Extending a lower bound as orbitals are added: 6 electrons in 5 orbitals of ethynol with its C2–O bond stretched to 2.70 Å

Ethynol (C₂H₂O, SMILES C#CO, with its heavy atoms numbered from the left), with its C2–O bond stretched from 1.30 to 2.70 Å. Bond lengths in Å: C1–C2 1.20. We keep 6 electrons in 5 localized RHF/6-31G orbitals, and freeze the other 16. Filled in the mean field: 1 = σ(C2–O), 2 = p(O), 3 = π(C1–C2). Empty: 4 = σ*(C2–O), 5 = π*(C1–C2).

Let a_p and b_p remove an up and a down electron from orbital p, and E_pq = a_p†a_q + b_p†b_q. Then H = Σ h_pq E_pq + ½ Σ (pq|rs) (E_pq E_rs − δ_qr E_ps) is defined by these rounded integrals, with h_pq = h_qp and (pq|rs) = (qp|rs) = (rs|pq). Any others are set to zero. That can drop small repulsion integrals, apart from their mean field, which we add to h. With that and the rounding, this H is only a model of the active space. Energies are in millihartree.
h11 = −2311, h22 = −2541, h33 = −1786, h44 = −2339, h55 = −1463, h14 = 222, h23 = −5, h25 = −10, h35 = 208
(11|11) = 459, (11|22) = 436, (11|33) = 290, (11|44) = 480, (11|55) = 310, (22|22) = 796, (22|33) = 159, (22|44) = 496, (22|55) = 165, (33|33) = 481, (33|44) = 293, (33|55) = 488, (44|44) = 522, (44|55) = 315, (55|55) = 516
(12|12) = 17, (13|13) = 14, (14|14) = 226, (15|15) = 24, (24|24) = 22, (34|34) = 13, (35|35) = 143, (45|45) = 21
(11|14) = −8, (11|25) = 3, (11|35) = −82, (22|14) = −231, (22|25) = 11, (22|35) = −30, (33|14) = 121, (33|25) = −3, (44|14) = −38, (44|25) = 4, (44|35) = −85, (55|14) = 135, (55|25) = −3, (55|35) = −3
(12|24) = −19, (12|45) = −2, (13|15) = −16, (13|34) = 13, (13|45) = −16, (14|25) = −6, (14|35) = −50, (15|34) = −15, (15|45) = 22, (34|45) = −15

We have numbered the empty orbitals roughly in order of falling occupation, from a preliminary diagonalization of the whole active space. We begin with orbitals 1 to 4, dropping every term of H that has another, and then bring back orbital 5. H, E₀, the operators and the sums over orbitals always refer to the orbitals kept so far.

E₀ is the lowest energy of this finite-basis H for 6 electrons with total spin 0. ⟨H⟩ is linear in the moments γ_pq = ⟨E_pq⟩ and Γ(pq|rs) = ⟨E_pq E_rs⟩ − δ_qr γ_ps, the spin-free one- and two-electron reduced density matrices (RDMs). As H is real, we can take the state to be real, with γ_pq = γ_qp and Γ(pq|rs) = Γ(rs|pq) = Γ(qp|sr). Minimizing ⟨H⟩ over all values of the moments that meet a chosen set of necessary conditions is a semidefinite program, and gives a lower bound (the variational 2-RDM method, or bootstrap).

Our operators are the excitations E_pq, the triplet excitations M_pq = √6 b_p†a_q, the singlet pairs S_pq = b_q a_p + b_p a_q, the triplet pairs T_pq = √6 a_q a_p, the hole pairs S† and T†, and c_p = √2 a_p and c†. The square roots only clear fractions. Averaging a state over all directions of its spin leaves γ and Γ unchanged, so we always do so, for trial states too. Then γ and Γ determine the averages of our operators' products. Normal ordering gives
⟨E_pq†E_rs⟩ = δ_pr γ_qs + Γ(qp|rs)
⟨M_pq†M_rs⟩ = 3δ_pr γ_qs − Γ(qp|rs) − 2Γ(qs|rp)
⟨S_pq†S_rs⟩ = Γ(pr|qs) + Γ(ps|qr)
⟨T_pq†T_rs⟩ = Γ(pr|qs) − Γ(ps|qr)
For holes, add 2δ_pq w_rs + 2δ_rs w_pq − δ_ps w_rq − δ_rq w_ps to each Γ(pq|rs), where w = δ − γ.

The N-representability conditions that we impose are:
- Sum rules, two for the number of electrons and one for the total spin: Σ γ_pp = 6, Σ_r Γ(pq|rr) = 5γ_pq and Σ_r Γ(pr|rq) = −γ_pq.
- Box bounds: 0 ≤ γ_pp ≤ 2, 0 ≤ Γ(pp|qq) ≤ 4, and any other γ is within ±1 and Γ within ±2.
- ⟨A†A⟩ ≥ 0 for each single operator A above.
- The square O†O has ⟨O†O⟩ ≥ 0 for every real combination O of the operators in a chosen basis, so that their moment matrix ⟨A†B⟩ is positive semidefinite. It has a block for each type of operator, and the constant 1 counts as type E. Complete blocks give the P (S, T), Q (S†, T†) and G (E, M) conditions. With only two holes, as at the start, Q alone would already be exact.

This H is small enough to diagonalize, so we do that first. To make a trial state, we take the main kets of the exact lowest state, and optimize and round their amplitudes. This trial state, which we don't normalize, gives an upper bound. In its kets, pq creates the singlet pair a_p†b_q† + a_q†b_p†, and pp creates a_p†b_p†.
ψ = 20|11 22 33⟩ − 12|22 33 44⟩ − |14 22 33⟩
Its energy is U ≈ −8195.872, and its correlation energy, counted from its first ket, is 134. The orbitals hold 1.47, 2.00, 2.00 and 0.53 electrons. By the gap we mean U minus the lower bound, and by a gain or loss a rise or fall of the lower bound. We also solve with complete blocks beforehand, and use that bound and E₀ to judge our progress and decide when to stop.

We start with the operators that act only within orbitals {1, 4} or {2, 3}:
Complete blocks: c, c†
Block E: 1, E11, E14, E22, E23, E32, E33, E41, E44
Block M: M11, M14, M22, M23, M32, M33, M41, M44
Block S: all but S12, S13, S24 and S34
Block S†: all but S12†, S13†, S24† and S34†
Block T: T14, T23
Block T†: T14†, T23†
The bound is then −8198.94.

At each step we look for single operators or small groups that would rule out the current minimizer, and shortlist them, mainly by cheap estimates that use ψ. We try each candidate by solving again, and keep the one that raises the bound most per operator. Those that we show or work through are picked afterwards: the winner, and a sample that favours large gains and violations. Choices are made before rounding, and ties or very near ties are broken arbitrarily. Gains, losses and computed bounds follow from the rounded gaps, so a very small gain or loss shows as zero. Moments, matrix entries, weights and other diagnostics are each rounded from unrounded values, so they can disagree in the last digits, or show as zero when small. Numbers are computed in floating point unless they are called proved. Proved bounds are rounded outwards, and the windows between them come from the printed numbers, as do percentages. By the minimizer we mean the optimal moments, taken near their analytic centre if they aren't unique.

The dual solution is a certificate: it writes ⟨H⟩ as the bound plus nonnegative terms, such as weighted squares. A term's slack is its value in ψ, so the slacks add up to the gap and show where the bound, or ψ, falls short. In a tight certificate, an operator's square can therefore have a large weight only if the operator nearly annihilates ψ. A certificate's split into squares isn't unique, so squares that we quote in different places can come from different splits. If a square averages to −v at the minimizer, forcing it up to zero should raise the bound by about kv²/2, where k is its stiffness. A new operator often gains more than that, since it allows other squares too. One extra solve gives the stiffness of every square: 1/k = gᵀ(∇²Φ)⁻¹g, where g is the gradient of that average with respect to the independent moments, and Φ = −μ Σ log det is the interior-point solver's barrier, summed over the blocks and scalar inequalities, at the central path's point with μ = gap/200. These estimates can be a poor guide, so we leave them out at steps where box bounds account for much of the gap, and out of a step's table, or its set of worked examples, if that has an estimate far above the gap.

Step 1. The gap is 3.07. We try 16 candidates, and show 10.
Slack in each block or other part of the certificate, leaving out any that rounds to zero: E 0.32, M 1.94, S† 0.81.
Terms with most slack, taking at most one from each block: the square of M33 − 0.6 M14 + 0.34 M44 + 0.27 M41 + … with weight 46 has 1.9; the square of S22† + 0.6 S33† + 0.36 S11† + 0.32 S44† + … with weight 22 has 0.8.
(a) The minimizer has γ44 = 0.71 (0.53 in ψ) and Γ(11|22) = 2.66 (2.94 in ψ). For A = T12† and B = T34†,
⟨A†A⟩ = 6 − 3γ11 − 3γ22 + Γ(11|22) − Γ(12|21) = 0
⟨A†B⟩ = Γ(13|24) − Γ(14|23) = 0.14, ⟨B†B⟩ = 6 − 3γ33 − 3γ44 + Γ(33|44) − Γ(34|43) = 0
So O = A − B has ⟨O†O⟩ = −0.28, against 0 in ψ.
Adding T12† and T34† would give the enlarged matrix the lowest eigenvalue −0.14, whose eigenvector's square has stiffness 26, which suggests a gain of 0.25. They gain 0.12, though neither helps alone.
(b) The minimizer has γ44 = 0.71 (0.53 in ψ) and γ14 = −0.07 (−0.03 in ψ; coefficient 444 in ⟨H⟩, counting every term with this moment). For A = T13† and B = T34†,
⟨A†A⟩ = 6 − 3γ11 − 3γ33 + Γ(11|33) − Γ(13|31) = 0
⟨A†B⟩ = 3γ14 + Γ(13|34) − Γ(14|33) = −0.16, ⟨B†B⟩ = 6 − 3γ33 − 3γ44 + Γ(33|44) − Γ(34|43) = 0
So O = A + B has ⟨O†O⟩ = −0.32, against 0 in ψ.
Adding T13† and T34† would give eigenvalue −0.16 and stiffness 190, so we expect 2.4. They gain 2.25, though neither helps alone.
Gains from other candidates: E31 and E34 → 2.25; M21 and M24 → 1.33; M31 and M34 → 0.75; S12† and S24† → 2.67; S13† and S24† → 0.07; S13† and S34† → 2.29; T12† and T24† → 2.25; T12†, T24† and T34† → 2.26.
We keep S12† and S24†. Since S12† puts an electron into the nearly full p(O), it nearly annihilates ψ, and its square averages to about 0 there. The new certificate has S12† in the square of S24† − 0.95 S12†, with weight 41, and its cross terms with S12† supply 78 of the coefficient 444 of γ14 in ⟨H⟩.

With 2 operators added, the gap is 0.404. We stop here, and accept this gap against the 0.304 that complete blocks would leave. We try removing each operator in turn, and drop 25 that add little. We keep these, with a gap of 0.405:
Block E: 1, E11, E14, E22, E41, E44
Block M: M14, M23, M33, M41
Block S†: all but S13† and S34†

The sum-of-squares certificate for the conditions that we chose, rounded to rational numbers and verified in exact arithmetic, proves E₀ ≥ −8196.277.

With the trial state, we have proved −8196.277 ≤ E₀ ≤ −8195.871, a window of 0.406, or 0.30% of ψ's correlation energy. Our earlier diagonalization gave E₀ ≈ −8196.176, so the lower bound is off by 0.101 and the upper by 0.305.

Now bring back orbital 5, π*(C1–C2). That can lower E₀, so the last lower bound need not hold.

As before, we first diagonalize H, solve with complete blocks, and make a trial state:
ψ = 100|11 22 33⟩ − 59|22 33 44⟩ − 18|11 22 55⟩ + 11|22 44 55⟩ − 8|13 22 45⟩ − 3|14 22 33⟩ − 3|14 22 35⟩
Its energy is U ≈ −8227.235, and its correlation energy, counted from its first ket, is 165. The orbitals hold 1.48, 2.00, 1.92, 0.52 and 0.08 electrons.

With the basis that we have, the bound is −10448.

No operator in the basis acts on the new orbital yet. So for as long as box bounds account for over 30% of the gap, we try whole classes of operators that do, and keep the class that gains most per operator if it closes at least a fifth of the gap. The gap is 2221.
Terms with most slack: 143(2 + Γ(35|35)) has 236; 100(2 − Γ(14|53)) has 202; 100(2 − Γ(14|35)) has 197.
The off-diagonal moments that lower the minimizer's energy most, relative to ψ, are Γ(14|55) = −2 (0.00 in ψ; coefficient 270 in ⟨H⟩), Γ(35|44) = 2 (0.00 in ψ; coefficient −170 in ⟨H⟩), Γ(11|35) = 2 (0.00 in ψ; coefficient −164 in ⟨H⟩) and Γ(35|35) = −2 (−0.35 in ψ; coefficient 143 in ⟨H⟩).
add | gain
E15, E25, E35, E45 | 1280
E15, E25, E35, E45, E51, E52, E53, E54, E55 | 1746
E51, E52, E53, E54 | 978
M15, M25, M35, M45 | 591
M15, M25, M35, M45, M51, M52, M53, M54, M55 | 1404
M51, M52, M53, M54 | 222
S15, S25, S35, S45, S55 | 212
S15†, S25†, S35†, S45†, S55† | 1275
T15, T25, T35, T45 | 36
T15†, T25†, T35†, T45† | 2
We keep E15, E25, E35 and E45.

The gap is 941.
Terms with most slack: 143(2 + Γ(35|35)) has 236; 44(2 + Γ(15|45)) has 88; 32(2 − Γ(13|15)) has 64.
Off the diagonal, the energy is lowered most by Γ(14|55) = −2.00 (0.00 in ψ; coefficient 270 in ⟨H⟩), Γ(35|35) = −2 (−0.35 in ψ; coefficient 143 in ⟨H⟩) and Γ(14|22) = 0.27 (−0.03 in ψ; coefficient −462 in ⟨H⟩).
add | gain
E51, E52, E53, E54 | 420
E51, E52, E53, E54, E55 | 466
M15, M25, M35, M45 | 226
M15, M25, M35, M45, M51, M52, M53, M54, M55 | 635
M51, M52, M53, M54 | 38
S15, S25, S35, S45, S55 | 51
S15†, S25†, S35†, S45†, S55† | 682
T15, T25, T35, T45 | 39
T15†, T25†, T35†, T45† | 2
We keep S15†, S25†, S35†, S45† and S55†.

The gap is 259.1.
Slack by part: box bounds 131, single operators 9, E 23, M 4, S† 92.
Terms with most slack: 32(2 − Γ(13|54)) has 59; the square of S33† + 0.78 S55† + 0.42 S14† + 0.33 S35† + … with weight 40 has 55; 30(2 − Γ(15|34)) has 55.
Off the diagonal, the energy is lowered most by Γ(14|55) = −0.62 (0.00 in ψ; coefficient 270 in ⟨H⟩), Γ(14|22) = 0.16 (−0.03 in ψ; coefficient −462 in ⟨H⟩), Γ(13|45) = 2 (0.00 in ψ; coefficient −32 in ⟨H⟩) and Γ(35|35) = −0.79 (−0.35 in ψ; coefficient 143 in ⟨H⟩).
add | gain
E51, E52, E53, E54 | 80.7
E51, E52, E53, E54, E55 | 106.9
M15, M25, M35, M45 | 142.8
M15, M25, M35, M45, M51, M52, M53, M54, M55 | 209.6
M51, M52, M53, M54 | 43.4
S15, S25, S35, S45, S55 | 59.3
T15, T25, T35, T45 | 14.1
T15†, T25†, T35†, T45† | 0.0
We keep M15, M25, M35 and M45.

Step 1. The gap is 116.3. We try 40 candidates, and show 10.
Terms with most slack: the square of S33† + 0.68 S55† + 0.41 S14† + 0.37 S35† + … with weight 49 has 47; the square of M35 + 0.47 M14 + 0.17 M41 − 0.05 M33 + … with weight 28 has 20.
(a) The minimizer has Γ(35|35) = −0.81 (−0.35 in ψ; coefficient 143 in ⟨H⟩), γ33 = 1.54, γ55 = 0.19 and Γ(35|53) = 0. For O = E35 + 0.5 E53,
⟨O†O⟩ = [γ55 + Γ(35|53)] + 0.25[γ33 + Γ(35|53)] + Γ(35|35) = 0.19 + 0.39 − 0.81 = −0.23, against 0.19 in ψ.
Adding E53 would give eigenvalue −0.38 and stiffness 700, so we expect 51. It gains 58.2.
(b) The minimizer has Γ(13|51) = 2 (0.01 in ψ; coefficient −32 in ⟨H⟩), γ11 = 1.56, Γ(11|11) = 1.55, Γ(11|35) = 0.03 and Γ(33|55) = 0. For O = M11 + 0.9 M35,
⟨O†O⟩ = [3γ11 − 3Γ(11|11)] + 0.81[3γ55 − 2Γ(33|55) − Γ(35|53)] − 1.8[Γ(11|35) + 2Γ(13|51)] = 0.03 + 0.46 − 7.25 = −6.76, against 0.20 in ψ.
Adding M11 would give eigenvalue −3.9 and stiffness 1.5, so we expect 11. It gains 4.2. The new minimizer satisfies this square mainly by moving Γ(13|51) from 2 to −0.02.
(c) The minimizer has Γ(13|51) = 2 (0.01 in ψ; coefficient −32 in ⟨H⟩). For A = S13† and B = S15†,
⟨A†A⟩ = 2 − γ11 − γ33 + Γ(11|33) + Γ(13|31) = 0
⟨A†B⟩ = −γ35 + Γ(11|35) + Γ(13|51) = 2.05, ⟨B†B⟩ = 2 − γ11 − γ55 + Γ(11|55) + Γ(15|51) = 0.33
So O = A − 0.9B has ⟨O†O⟩ = −3.4, against 0.44 in ψ.
Adding S13† would give eigenvalue −2.1 and stiffness 6.3, so we expect 14. It gains 6.3.
Gains from other candidates: E24 → 8.1; M31 → 2.5; M44 → 3.0; M53 → 38.7; M55 → 28.4; T14† and T25† → 7.9; T14†, T25† and T35† → 11.9.
We keep E53, which moves an electron from π(C1–C2) to π*(C1–C2). To see why E35 and E53 go together, note that E35|11 22 55⟩ = E53|11 22 33⟩. These kets have amplitudes −18 and 100 in ψ, so they cancel in E35 + 0.18 E53. Its square averages to 0.00069 in ψ, against 0.064 for E35 alone. The new certificate has E53 in the square of E35 − 0.34 E44 + 0.27 E53 + 0.97 + …, with weight 196, and its cross terms with E53 supply 108 of the coefficient 143 of Γ(35|35) in ⟨H⟩.

Step 2. The gap is 58.1. We try 39 candidates, and show 15.
Slack by part: box bounds 16, single operators 3, E 6, M 17, S† 16.
Terms with most slack: the square of S14† + 0.56 S11† + 0.49 S44† − 0.41 S35† + … with weight 31 has 15; the square of M35 + 0.18 M14 + 0.16 M41 + 0.09 M33 + … with weight 45 has 15; 4.0(2 + Γ(15|42)) has 8.
(a) The minimizer has Γ(15|42) = −2 (0.00 in ψ; coefficient 0 in ⟨H⟩), Γ(12|45) = 1.99 (0.00 in ψ; coefficient −4 in ⟨H⟩), Γ(11|44) = 0.18, Γ(14|41) = −0.05, Γ(22|55) = 0.19 and Γ(25|52) = −0.03. For O = T14 − T25,
⟨O†O⟩ = [Γ(11|44) − Γ(14|41)] + [Γ(22|55) − Γ(25|52)] − 2[Γ(12|45) − Γ(15|42)] = 0.23 + 0.22 − 7.98 = −7.53, against 0.26 in ψ.
Adding T14 and T25 gains 7.5.
(b) The minimizer has γ11 = 1.56, γ55 = 0.13, Γ(12|21) = −1.47 and Γ(45|54) = −0.13. For O = E21 − E45,
⟨O†O⟩ = [γ11 + Γ(12|21)] + [γ55 + Γ(45|54)] − 2Γ(12|45) = 0.09 + 0.00 − 3.98 = −3.89, against 0.07 in ψ.
Adding E21 gains 7.9.
(c) The minimizer has Γ(15|34) = 0.51 (0.17 in ψ; coefficient −30 in ⟨H⟩) and Γ(35|35) = −0.49 (−0.35 in ψ; coefficient 143 in ⟨H⟩). For A = M35, B = M41 and C = M53,
⟨A†A⟩ = 3γ55 − 2Γ(33|55) − Γ(35|53) = 0.30
⟨A†B⟩ = −Γ(14|35) − 2Γ(15|34) = −1.14, ⟨B†B⟩ = 3γ11 − 2Γ(11|44) − Γ(14|41) = 4.37
⟨A†C⟩ = −3Γ(35|35) = 1.47, ⟨B†C⟩ = −2Γ(13|54) − Γ(14|53) = −0.61, ⟨C†C⟩ = 3γ33 − 2Γ(33|55) − Γ(35|53) = 5.52
So O = A + 0.2B − 0.2C has ⟨O†O⟩ = −0.30, against 0.077 in ψ.
Adding M53 gains 12.6.
Gains from other candidates: E13 → 10.1; E24 → 8.0; E55 → 1.4; M11 → 4.3; M13 → 3.4; M21 → 7.5; M34 → 3.7; M43 → 4.7; M44 → 4.3; S13† → 10.0; T14† and T25† → 8.0; T14†, T25† and T35† → 12.2.
We keep M53, which moves an electron from π(C1–C2) to π*(C1–C2) and flips its spin. Note that M35|11 22 55⟩ = −M53|11 22 33⟩. These kets have amplitudes −18 and 100 in ψ, so they cancel in M35 − 0.18 M53. Its square averages to 0.028 in ψ, against 0.22 for M35 alone. The new certificate has M53 in the square of M35 − 0.15 M53 + 0.15 M41 + 0.1 M14 + …, with weight 64, and its cross terms with M53 supply 59 of the coefficient 143 of Γ(35|35) in ⟨H⟩.

In tables, O combines the new operators, and perhaps some already in the basis, so that its square has a negative average at the minimizer.

Step 3. The gap is 45.5. We try 38 candidates, and show 7.
add | O | ⟨O†O⟩ | in ψ | gain
E13, E54 | E13 − 0.8 E15 − 0.7 E54 | −5.7 | 0.79 | 19.5
E24 | E15 + E24 | −3.9 | 0.03 | 7.9
M11 | M11 + M35 | −7.8 | 0.24 | 4.1
M21 | M21 − M45 | −3.7 | 0.14 | 7.5
M24 | M15 + M24 | −3.7 | 0.06 | 7.2
M54 | M45 − 0.8 M54 | −4.2 | 1.1 | 3.2
T14†, T25† | T14† − T25† | −7.9 | 0.03 | 8.0
We keep E13 and E54. Note that E45|13 22 45⟩ = 2 E13|22 33 44⟩ and E45|14 22 35⟩ = −E13|22 33 44⟩. In ψ, |13 22 45⟩, |14 22 35⟩ and |22 33 44⟩ have amplitudes −8, −3 and −59, so they cancel in E45 − 0.22 E13. Its square averages to 0.032 in ψ, against 0.070 for E45 alone. The new certificate has E13 in the square of E45 − 0.45 E13 + 0.05 E15 + 0.05 E54, with weight 49.

Step 4. The gap is 25.96. We try 36 candidates, and show 10.
Terms with most slack: 4.0(2 + Γ(15|42)) has 8; the square of S11† + 0.82 S14† + 0.66 S44† − 0.49 S35† + … with weight 23 has 5.
Off the diagonal, the energy is lowered most by Γ(14|55) = −0.08 (0.00 in ψ; coefficient 270 in ⟨H⟩), Γ(15|43) = 0.55 (0.00 in ψ; coefficient −30 in ⟨H⟩), Γ(14|22) = −0.004 (−0.035 in ψ; coefficient −462 in ⟨H⟩) and Γ(14|41) = −0.07 (−0.01 in ψ; coefficient 226 in ⟨H⟩).
add | O | ⟨O†O⟩ | in ψ | gain
E12 | E12 − E54 | −2.9 | 1.0 | 6.13
E21 | E21 − E45 | −3.8 | 0.07 | 8.07
E24 | E15 + E24 | −4.0 | 0.03 | 7.97
M11 | M11 + 0.4 M35 | −0.066 | 0.072 | 0.11
M21 | M21 − M45 | −3.8 | 0.14 | 7.73
M24 | M15 + M24 | −3.8 | 0.06 | 7.71
M34 | M15 − 0.9 M34 | −0.59 | 0.11 | 0.70
M55 | M25 − M55 + 0.4 M35 | −0.15 | 0.076 | 1.73
T14, T25 | T14 − T25 | −7.4 | 0.26 | 7.38
T14†, T25† | T14† − T25† | −7.9 | 0.03 | 7.98
We keep E21, which moves an electron from σ(C2–O) to p(O). Since E21 puts an electron into the nearly full p(O), it nearly annihilates ψ, and its square averages to about 0 there. The new certificate has E21 in the square of E45 + 0.47 E15 − 0.42 E13 − 0.1 E21 + …, with weight 20, and its cross terms with E21 supply all of the coefficient −4 of Γ(12|45) in ⟨H⟩.

Step 5. The gap is 17.89. We try 35 candidates, and show 9.
Slack by part: single operators 1.0, E 7.1, M 3.2, S† 6.6.
add | lowest eigenvector of the enlarged matrix | eigenvalue −v | eigenvector's square in ψ | k | kv²/2 | gain
E34 | 0.7 E15 − 0.7 E34 + 0.2 E45 + 0.09 E21 + … | −0.49 | 0.035 | 2.5 | 0.30 | 1.10
E43 | 0.9 E15 − 0.2 E43 + 0.2 E54 + 0.1 E45 + … | −0.089 | 0.058 | 350 | 1.4 | 3.08
E55 | 0.5 E14 + 0.5 E55 + 0.4 E35 − 0.3 E44 + … | −0.027 | 0.035 | 150 | 0.05 | 2.63
M13 | 0.7 M45 − 0.7 M15 + 0.1 M13 | −0.014 | 0.11 | 940 | 0.09 | 0.15
M34 | 0.6 M34 − 0.5 M15 + 0.5 M45 | −0.55 | 0.085 | 4.5 | 0.68 | 0.68
M54 | 0.9 M45 − 0.4 M54 − 0.03 M15 | −0.18 | 0.34 | 2.7 | 0.04 | 0.07
S11, S44, S55 | 0.7 S55 + 0.6 S44 + 0.4 S11 | −0.46 | 0.065 | 8.8 | 0.93 | 0.89
S13† | 0.8 S13† − 0.5 S24† − 0.2 S45† + 0.2 S12† + … | −0.14 | 0.023 | 0.22 | <0.01 | 0.53
T14†, T35† | 0.7 T14† + 0.7 T35† | −0.92 | 0.027 | 0.71 | 0.30 | 0.16
We keep E43, which moves an electron from π(C1–C2) to σ*(C2–O). Note that E15|13 22 45⟩ = −E43|11 22 33⟩ and E15|14 22 35⟩ = −E43|11 22 33⟩. In ψ, |13 22 45⟩, |14 22 35⟩ and |11 22 33⟩ have amplitudes −8, −3 and 100, so they cancel in E15 − 0.11 E43. Its square averages to 0.014 in ψ, against 0.034 for E15 alone. The new certificate has E43 in the square of E15 + 0.2 E54 − 0.14 E43 + 0.08 E45 + …, with weight 59, and its cross terms with E43 supply −17 of the coefficient −30 of Γ(15|34) in ⟨H⟩.

Step 6. The gap is 14.81. We try 35 candidates, and show 6.
Terms with most slack: the square of S11† + 0.75 S14† + 0.63 S44† − 0.45 S35† + … with weight 25 has 4.5; the square of E15 + 0.57 E45 + 0.22 E54 − 0.2 E13 + … with weight 45 has 2.3.
add | eigenvector | −v | in ψ | k | kv²/2 | gain
E24 | 0.6 E24 + 0.6 E13 + 0.4 E54 − 0.1 E21 + … | −0.070 | 0.29 | 3.9 | 0.01 | 0.02
E31 | 0.7 E31 + 0.6 E45 − 0.3 E13 − 0.1 E54 + … | −0.48 | 0.039 | 8.2 | 0.94 | 1.32
E33 | 0.3 E14 + 0.3 E25 − 0.1 E33 + 0.8 + … | −0.0024 | 0.0023 | 21000 | 0.06 | 2.31
E55 | 0.6 E14 + 0.5 E55 + 0.3 E41 + 0.4 + … | −0.020 | 0.036 | 570 | 0.11 | 2.31
S13† | 0.8 S13† − 0.5 S24† + 0.2 S12† − 0.1 S45† + … | −0.12 | 0.014 | 0.14 | <0.01 | 0.29
T14†, T35† | 0.7 T14† + 0.7 T35† | −0.91 | 0.027 | 2.4 | 1.0 | 0.25
We keep E33, which counts the electrons in π(C1–C2).

Step 7. The gap is 12.50. We try 33 candidates.
As a check, we then solve for each operator not yet in block E, with these gains: E12 → 0.00; E23 → 0.09; E24 → 0.07; E31 → 0.94; E32 → 0.00; E34 → 0.40; E42 → 0.00; E51 → 1.98; E52 → 0.00; E55 → 0.00.
And for each not yet in block M: M11 → 0.45; M12 → 0.00; M13 → 0.00; M21 → 0.01; M22 → 0.01; M24 → 0.02; M31 → 0.02; M32 → 0.01; M34 → 0.27; M42 → 0.00; M43 → 0.00; M44 → 0.22; M51 → 0.05; M52 → 0.00; M54 → 0.02; M55 → 0.24.
And for each not yet in block S†: S13† → 0.25; S34† → 0.00.
The best of these is also the best of our candidates. We keep E51, which moves an electron from σ(C2–O) to π*(C1–C2). The new certificate has E51 in the square of E15 + 0.5 E45 + 0.2 E54 + 0.09 E51 + …, with weight 59, and its cross terms with E51 supply 11 of the coefficient 24 of Γ(15|15) in ⟨H⟩.

Steps 8 to 11, showing only what we keep:
step | gap | add | O | ⟨O†O⟩ | in ψ | gain
8 | 10.52 | E34 | E15 − 0.9 E34 | −0.49 | 0.062 | 0.67
9 | 9.85 | E31 | E31 − 0.3 E54 − 0.2 E13 | −0.031 | 0.052 | 0.89
10 | 8.96 | M11 | M11 + 0.8 M23 | −0.075 | 0.045 | 0.23
11 | 8.73 | S11, S33, S44, S55 | S55 + 0.8 S44 + 0.5 S11 + 0.2 S33 | −0.31 | 0.004 | 0.89

With 28 operators added, the gap is 7.84. We stop here, and accept this gap against the 4.73 that complete blocks would leave. We try removing each operator in turn, and drop M15, M23, M45 and S15†, which add little. The gap is then 7.86.

The sum-of-squares certificate for the conditions that we chose, rounded to rational numbers and verified in exact arithmetic, proves E₀ ≥ −8235.10. These are some of its main squares:
weight | operator | slack
396 | E22 + 0.67 E44 + 0.61 E11 − 3.34 + … | 0.5
172 | E35 − 0.39 E14 − 0.29 E44 + 0.57 + … | 0.8
36 | M35 − 0.21 M53 + 0.09 M41 + 0.07 M25 + … | 0.3
35 | S14† + 0.35 S11† − 0.2 S35† + 0.19 S44† + … | 0.3
15 | S11† + 0.59 S44† + 0.47 S35† + 0.07 S33† + … | 0.04
The sum E11 + E44 counts the electrons in σ(C2–O) and σ*(C2–O) together, and that number fluctuates much less than its parts: its variance is 0 in ψ, against 0.76 for E44 alone.

With the trial state, we have proved −8235.10 ≤ E₀ ≤ −8227.23, a window of 7.87, or 4.8% of ψ's correlation energy. Our earlier diagonalization gave E₀ ≈ −8227.77, so the lower bound is off by 7.33 and the upper by 0.54.

Here is a summary, with the gaps that complete blocks would leave, alone and with the T1 and T2 conditions (⟨O†O + OO†⟩ ≥ 0 for every cubic O):
orbitals | operators kept | gap | with P, Q and G | with T1 and T2 too
4 | 18 | 0.405 | 0.304 | 0.304
5 | 42 | 7.86 | 4.73 | 0.571